Enclosing the natural occupation numbers of HOCa

HOCa is linear, in the order H–O–Ca along z. It has O–H = 0.96 Å and O–Ca = 1.97 Å. Ĥ is the Coulomb Hamiltonian of 9 electrons (20 more are frozen) in 9 orbitals: 7σ² 8σ² 3π⁴ 9σ¹ of Hartree–Fock (ROHF) in cc-pVDZ, and the 4 virtual combinations closest to the ANO-RCC-MB space. Its rounded integrals define a finite-basis problem, not the continuum one. Energies are in mEh, with totals counted from E(ROHF) = −752.253 Eh. The spin-averaged Fock levels are 7σ −1186 (63% on O), 8σ −583 (78% on O), 3π −423 (98% on O), 9σ −82 (99% on Ca), 4π 83 (98% on Ca), 10σ 166 (93% on Ca) and 11σ 661 (66% on H). Percentages are uncertified weights of orbitals on atoms and, below, of vectors in excitations i → a of the ROHF determinant (only the largest are listed).

ψ is the lowest of 2308 ²A₁ states (in C₂v), and n₁ ≥ … ≥ n₉ are the eigenvalues of its spin-summed one-electron density matrix. Given sharp floors L under its energy and β under the next level, bound them from the energies E and occupations of trial states φ: Ritz vectors in the Hartree–Fock determinant's Krylov spaces. Bounds are rounded outwards. Widths are taken from the printed bounds; other table entries, intermediate steps and diagnostics use unrounded values.

As an exception, sums of occupations come from their rounded bounds. The margin (±) from Weyl's inequality is rounded up.

The second ²A₁ level (93% 9σ → 10σ), rounded down, is β = 166. A verified Cholesky factorization of Ĥ − β plus a rank-one term proves that only ψ lies below it (this step needs the whole matrix, and is not timed below). A converged Temple bound gives L ≈ −25.928. By Eckart, the angle between φ and ψ has sin²θ ≤ (E − L)/(β − L). Half of any orbital's occupation is a probability, sin²α, and no measurement separates two states by more than their angle, so α moves by at most θ. By min–max this holds for each n_k.

Krylov 4 lies 0.63992 above L, so θ ≤ arcsin √(0.63992/191.928) ≈ 0.05778. Its n₆ = 0.0228 has α = 0.1071, so ψ's lies between 2 sin²(0.1071 − θ) and 2 sin²(0.1071 + θ), in [0.004, 0.054]. Its n₄ = 1.9779 has α = 1.4656, so ψ's lies between 2 sin²(1.4656 − θ) and 2 sin²(1.4656 + θ), in [1.947, 1.996]. Weyl's inequality with the trace distance gives only n₆ = 0.0228 ± 0.116, which does not even prove it positive. The last column divides by the uncertified true n₆ = 0.0221.
φ | dimension | ms to find φ | E − L | θ ≤ | true θ (uncertified) | n₄ of φ | of ψ | n₆ of φ | of ψ | width/n₆
ROHF | 1 | <0.1 | 25.9 | 0.377 | 0.14 | 2 | [1.729, 2] | 0 | [0, 0.271] | 12
Krylov 2 | 2 | 19 | 2.56 | 0.116 | 0.067 | 1.9814 | [1.911, 2] | 0.0197 | [0, 0.092] | 4.2
Krylov 4 | 4 | 37 | 0.640 | 0.0578 | 0.043 | 1.9779 | [1.947, 1.996] | 0.0228 | [0.004, 0.054] | 2.3
Krylov 6 | 6 | 54 | 0.228 | 0.0345 | 0.024 | 1.9787 | [1.962, 1.991] | 0.0222 | [0.010, 0.039] | 1.3
Krylov 8 | 8 | 80 | 0.0785 | 0.0203 | 0.013 | 1.9789 | [1.969, 1.987] | 0.0219 | [0.014, 0.032] | 0.81
Krylov 12 | 12 | 130 | 0.00740 | 0.00621 | 0.0048 | 1.9787 | [1.9761, 1.9813] | 0.0221 | [0.0195, 0.0248] | 0.24
Krylov 16 | 16 | 190 | 0.00114 | 0.00245 | 0.0018 | 1.9788 | [1.9777, 1.9798] | 0.0220 | [0.0210, 0.0231] | 0.095

With Krylov 16's θ ≤ 0.00245:
occupation | φ's natural orbital | in φ | α | in ψ
n₁ | 82% 7σ | 1.9984 | 1.5425 | [1.99810, 1.99867]
n₂, n₃ | 100% 3π | 1.9955 | 1.5231 | [1.99498, 1.99592]
n₄ | 82% 8σ | 1.9788 | 1.4676 | [1.9777, 1.9798]
n₅ | 100% 9σ | 0.9982 | 0.7845 | [0.9933, 1.0032]
n₆ | 99% 11σ | 0.0220 | 0.1052 | [0.0210, 0.0231]
n₇, n₈ | 100% 4π | 0.0039 | 0.0444 | [0.00351, 0.00438]
n₉ | 99% 10σ | 0.0038 | 0.0435 | [0.00337, 0.00423]

The weak occupations, from n₆ on, add up to [0.0313, 0.0361], while 9 less the others gives [0.026, 0.041]. Between 0.02 and 1.98, a common rule for choosing active orbitals, lie n₄ to n₆, and provably no others. Lowering L by 0.1 would widen n₆ to [0.013, 0.033], by 1 to [0.002, 0.063] and by 10 to [0, 0.210].

Varying O–Ca, with new orbitals, Krylov 16 gives:
O–Ca | E − L | β − L | θ ≤ | n₄ of φ | of ψ | n₆ of φ | of ψ
1.97 Å | 0.00114 | 192 | 0.00245 | 1.9788 (8σ) | [1.9777, 1.9798] | 0.0220 (11σ) | [0.0210, 0.0231]
2.30 Å | 0.00315 | 197 | 0.00400 | 1.9774 (8σ) | [1.9756, 1.9791] | 0.0232 (11σ) | [0.0214, 0.0250]
2.70 Å | 0.00997 | 143 | 0.00834 | 1.9760 (8σ) | [1.9721, 1.9795] | 0.0239 (11σ) | [0.0204, 0.0277]
3.20 Å | 0.0407 | 90 | 0.0214 | 1.9744 (8σ) | [1.963, 1.984] | 0.0248 (11σ) | [0.016, 0.036]